Making a bootstrap see the offset charge of a Cooper-pair box with Josephson energy −cos φ + 0.25 cos 2φ − 0.25 cos 4φ

An island has H = 4(n − g)² + V in units of e²/2C, with V = −cos φ + 0.25 cos 2φ − 0.25 cos 4φ and offset charge g = 0.4. The phase has period 2π, and n = −i d/dφ counts Cooper pairs, with no cut-off. Bound the ground energy E₀.

Bounds, including those on the charging energy, ε and the shift, are rounded outwards (lower ones down, upper ones up). Gaps and percentages come from the printed numbers.

The charging energy is 4n² − 3.2n + 0.64. With u = exp(iφ), n − g has the same commutators as n, so squares alone can't prove more than the ground energy at g = 0. But charges are integers, which makes P = n(n − 1) nonnegative.

Subtracting
  2.7n(n − 1)
leaves the charging energy 1.3n² − 0.5n + 0.64, which is at least 0.5919 for all real n. Its offset can only raise the energy, so E₀ ≥ 0.5919 + min ε, where ε is the local energy of any exp F under 1.3n² + V. Take
  F = 0.5 cos φ − 0.05 cos 2φ + 0.01 cos 4φ
  ∂F = −0.5 sin φ + 0.1 sin 2φ − 0.04 sin 4φ
  ε = −0.17004 − 0.285 cos φ + 0.1577 cos 2φ − 0.091 cos 3φ − 0.0355 cos 4φ + 0.026 cos 5φ − 0.0052 cos 6φ + 0.00104 cos 8φ
A sum of squares proves ε ≥ −0.41, so E₀ ≥ 0.1819. On the charge states −1, 0, 1, 2,
  H = [7.84, −0.5, 0.125, 0; −0.5, 0.64, −0.5, 0.125; 0.125, −0.5, 1.44, −0.5; 0, 0.125, −0.5, 10.24],
and the vector (0.06, 1, 0.47, 0.01) gives E₀ ≤ 0.37743.

Level L imposes ⟨O†O⟩ ≥ 0 on products of up to L of V's exponentials, or up to L − 1 and one charge, and ⟨O†PO⟩ ≥ 0 on products of up to L − 1. The duals are checked exactly. The gap is the distance to the best upper bound, relative to the shift E₀(g) − E₀(0) ≈ 0.495.

L | free moments | lower bound without P | with P | gap | seconds
1 | 12 | −0.17 | 0.23 | 0.30 | 0.02
2 | 35 | −0.11887 | 0.37633 | 4.2×10⁻⁴ | 0.08
3 | 59 | −0.11886186 | 0.37653779 | 2.0×10⁻⁸ | 0.3

A trial state with |n| ≤ 30 gives E₀ ≤ 0.37653780. At g = 0, the last bound without P and a similar trial state put E₀(0) in [−0.11886186, −0.11886185], so the shift lies in [0.49539964, 0.49539966]. At level 2 the heaviest term with P is about 2.9 O†PO, with O ≈ 1 − 0.1u⁻¹, rounded to tenths and without any smaller terms.

kept at level 2 (selected cases) | lower bound | part of the full gain
no P | −0.1189 | 0%
only ⟨P⟩ ≥ 0 | 0.2992 | 84.4%
everything | 0.3763 | 100%

The last optimum without P has ⟨n⟩ = g and ⟨n(n − 1)⟩ = −0.21, which no integer charge allows.

As the offset varies:

g | E₀, from level 2 and a trial state
0.1 | [−0.083354, −0.083317]
0.2 | [0.021108, 0.021168]
0.3 | [0.185191, 0.185285]
0.5 | [0.48209, 0.48262]